Quenched free energy of dimers bound cooperatively to a disordered chain

Dimers cover pairs of neighbouring sites of an infinite chain without overlapping. A step adds a site, with weight v if it is empty or u if a dimer starts there, times x if that dimer touches the one before. Steps are independently of type A with x = 1 or B with x = 3, equally likely, and u = 1 and v = 1 throughout. Bound γ = lim ⟨ln Z⟩/N = −βf per step.

Bounds are rounded outwards (lower ones down, upper ones up), and the gaps between them come from the printed numbers.

The state is the last site: empty, a dimer's start or its end. From the old state (row) to the new (column), the transfer matrices are A = [1 1 0; 0 0 1; 1 1 0] and B = [1 1 0; 0 0 1; 1 3 0].

By Jensen, averaging Z itself bounds γ from above: (1/2)A + (1/2)B = [1 1 0; 0 0 1; 1 2 0] has the characteristic polynomial λ³ − λ² − 2λ + 1 and top eigenvalue 1.8019, so γ ≤ 0.5889. Multiplying each type's matrix by some c > 0 only adds ⟨ln c⟩ to γ, but can improve this annealed bound (Morita). Annealing shifts the types' frequencies to 0.446 and 0.554, and c = (5, 4) counters that. It gives [9 9 0; 0 0 9; 9 17 0]/2, with eigenvalue 8.0122, and subtracting (1/2) ln 5 + (1/2) ln 4 leaves γ ≤ 0.5831. Such weights on runs of 2, 3 and 4 steps give 0.58303, 0.58280 and 0.58275. From below, ln Z is convex in the entries' logarithms, so each entry may be replaced by its geometric mean: [1 1 0; 0 0 1; 1 1.732 0] has eigenvalue 1.7505, and γ ≥ 0.5599.

End the product of matrices with the column e = (4, 1, 3), which doesn't change γ. A step M after the k steps W multiplies Z by a weighted mean of the ratios of WMe's components to We's, whatever came earlier. So the mean logarithms of the least and greatest ratio bound γ.
k = 0: Ae = (5, 3, 5): 5/4 to 3; Be = (5, 3, 7): 5/4 to 3. So ln(5/4) ≤ γ ≤ ln 3, or 0.223 ≤ γ ≤ 1.099.
k = 1: AAe = (8, 5, 8): 8/5 to 5/3; ABe = (8, 7, 8): 8/5 to 7/3; BAe = (8, 5, 14): 8/5 to 2; BBe = (8, 7, 14): 8/5 to 7/3. So ln(8/5) ≤ γ ≤ (1/4) ln(5/3) + (1/2) ln(7/3) + (1/4) ln 2, or 0.470 ≤ γ ≤ 0.725.
k = 2: AAAe = (13, 8, 13): 8/5 to 13/8; AABe = (15, 8, 15): 8/5 to 15/8; ABAe = (13, 14, 13): 13/8 to 2; ABBe = (15, 14, 15): 15/8 to 2; BAAe = (13, 8, 23): 8/5 to 23/14; BABe = (15, 8, 29): 8/5 to 29/14; BBAe = (13, 14, 23): 13/8 to 2; BBBe = (15, 14, 29): 15/8 to 29/14. So 0.513 ≤ γ ≤ 0.644.
k = 3: AAAAe = (21, 13, 21): 21/13 to 13/8; AAABe = (23, 15, 23): 23/13 to 15/8; AABAe = (27, 13, 27): 13/8 to 9/5; AABBe = (29, 15, 29): 15/8 to 29/15; ABAAe = (21, 23, 21): 21/13 to 23/14; ABABe = (23, 29, 23): 23/13 to 29/14; ABBAe = (27, 23, 27): 23/14 to 9/5; ABBBe = (29, 29, 29): 29/15 to 29/14; BAAAe = (21, 13, 37): 37/23 to 13/8; BAABe = (23, 15, 39): 39/23 to 15/8; BABAe = (27, 13, 55): 13/8 to 55/29; BABBe = (29, 15, 57): 15/8 to 57/29; BBAAe = (21, 23, 37): 37/23 to 23/14; BBABe = (23, 29, 39): 39/23 to 29/14; BBBAe = (27, 23, 55): 23/14 to 55/29; BBBBe = (29, 29, 57): 29/15 to 29/14. So 0.540 ≤ γ ≤ 0.621.

Gaps are relative to the plain annealed bound's excess over the last row's midpoint, 0.0062.
k | sequences | γ ≥ | γ ≤ | gap | time
3 | 16 | 0.540 | 0.621 | 1306% | <0.01 s
4 | 32 | 0.554 | 0.606 | 839% | <0.01 s
5 | 64 | 0.565 | 0.599 | 548% | <0.01 s
6 | 128 | 0.571 | 0.593 | 355% | <0.01 s
7 | 256 | 0.575 | 0.590 | 242% | <0.01 s
8 | 512 | 0.5780 | 0.5870 | 145% | <0.01 s
10 | 2,048 | 0.5807 | 0.5845 | 61% | 0.01 s
12 | 8,192 | 0.5818 | 0.5835 | 27% | 0.05 s
14 | 32,768 | 0.58235 | 0.58300 | 10% | 0.2 s
16 | 131,072 | 0.58254 | 0.58282 | 4.5% | 0.8 s
18 | 524,288 | 0.58262 | 0.58274 | 1.9% | 3 s

The periodic chain AB = [1 1 1; 1 3 0; 1 1 1] grows at 0.6430 per step, above γ. Long pure stretches, with eigenvalues (1 + √5)/2 and 2, give 0.5872, above γ.